A particle in a convex octagon

The vertices are A(6, 0), B(8, 1), C(9, 7), D(8, 8), E(3, 8), F(2, 7), G(0, 4) and H(0, 1). Bound the lowest eigenvalue λ of the continuum −∇² with hard walls.

Bounds are rounded outwards (lower ones down, upper ones up), and mean energies are rounded up. Gaps and errors come from the printed bounds.

Each side has a linear function d that vanishes on it, and a point's distance from it is d/|∇d|.

side | function | length | value at (5, 4) | length/distance
AB | d₁ = 2y + 6 − x | √5 | 9 | 5/9
BC | d₂ = y + 47 − 6x | √37 | 21 | 37/21
CD | d₃ = 16 − x − y | √2 | 7 | 2/7
DE | d₄ = 8 − y | 5 | 4 | 5/4
EF | d₅ = x + 5 − y | √2 | 6 | 1/3
FG | d₆ = 3x + 8 − 2y | √13 | 15 | 13/15
GH | d₇ = x | 3 | 5 | 3/5
HA | d₈ = x + 6y − 6 | √37 | 23 | 37/23

The area is S = 58, the perimeter P = 28.836, and the last column adds up to Q = 7.2619. As 20d₂ + 37d₆ + 9d₈ = 1182, the inradius is R ≤ 1182/(20√37 + 37√13 + 9√37) ≤ 3.816. With j = 2.4048255… the first zero of J₀, the classical inequalities for convex regions give:

name | inequality | bound
Hersch | λ ≥ (π/2R)² | 0.1694
Makai | λ ≥ (πP/4S)² | 0.1524
Faber–Krahn | λ ≥ πj²/S | 0.3132
Pólya–Szegő | λ ≤ j²Q/2S | 0.3621
Pólya | λ ≤ (πP/2S)² | 0.6099

Next, |∇ψ|² = (∂yψ)² + (∂xψ)². The longest chords in these directions are 8×(0, 1) (between A and (6, 8)) and (17/2)×(1, 0) (between G and (17/2, 4)). On a chord t×v, the squared derivative along v costs at least π²/t², so λ ≥ π²(1/64 + 4/289) ≥ 0.2908.

Barta's bound is the infimum of −∇²φ/φ for a positive φ. With φ = d₁^0.2 d₂^0.9 d₃^0.2 d₄^0.8 d₅^0.2 d₆^0.3 d₇^0.7 d₈^0.8 that ratio is

0.8/d₁² + 3.33/d₂² + 0.32/d₃² + 0.16/d₄² + 0.32/d₅² + 2.73/d₆² + 0.21/d₇² + 5.92/d₈² − 2.88/(d₁d₂) + 0.08/(d₁d₃) + 0.64/(d₁d₄) + 0.24/(d₁d₅) + 0.84/(d₁d₆) + 0.28/(d₁d₇) − 3.52/(d₁d₈) − 1.8/(d₂d₃) + 1.44/(d₂d₄) + 2.52/(d₂d₅) + 10.8/(d₂d₆) + 7.56/(d₂d₇) − 0.32/(d₃d₄) + 0.12/(d₃d₆) + 0.28/(d₃d₇) + 2.24/(d₃d₈) − 0.32/(d₄d₅) − 0.96/(d₄d₆) + 7.68/(d₄d₈) − 0.6/(d₅d₆) − 0.28/(d₅d₇) + 1.6/(d₅d₈) − 1.26/(d₆d₇) + 4.32/(d₆d₈) − 1.12/(d₇d₈).

Exact Bernstein coefficients on 26 triangles show it to be at least 0.245. At (4.1, 4.5), where d = (10.9, 26.9, 7.4, 3.5, 4.6, 11.3, 4.1, 25.1), it is 0.2505. This bound is below Faber–Krahn's.

Crouzeix–Raviart elements prove λ₂ ≥ 0.765, so Temple's bound is mean − variance/(0.765 − mean). The trial states are d₁d₂d₃d₄d₅d₆d₇d₈ times a polynomial. The mean energy and variance below belong to the polynomial that is best for Temple, and Rayleigh's upper bound has its own.

degree | terms | mean | variance | Temple | Rayleigh | gap/Rayleigh | time
0 | 1 | 0.4001 | 0.0799 | 0.1811 | 0.4001 | 55% | 10 ms
1 | 3 | 0.3928 | 0.07545 | 0.1900 | 0.3826 | 50% | 10 ms
2 | 6 | 0.37491 | 0.0631 | 0.2131 | 0.3537 | 40% | 10 ms
4 | 15 | 0.37586 | 0.05295 | 0.2397 | 0.3411 | 30% | 20 ms
6 | 28 | 0.38055 | 0.04685 | 0.2586 | 0.3367 | 23% | 40 ms
8 | 45 | 0.381774 | 0.043103 | 0.2692 | 0.3349 | 20% | 60 ms

Lehmann–Goerisch with 1056 quintic finite-element functions gives 0.3333022 ≤ λ ≤ 0.3333027. Measured from the latter, Temple's error at degree 8 is about 40 times Rayleigh's. At F, with 168.7°, ψ grows as r^1.07, but these polynomials as r².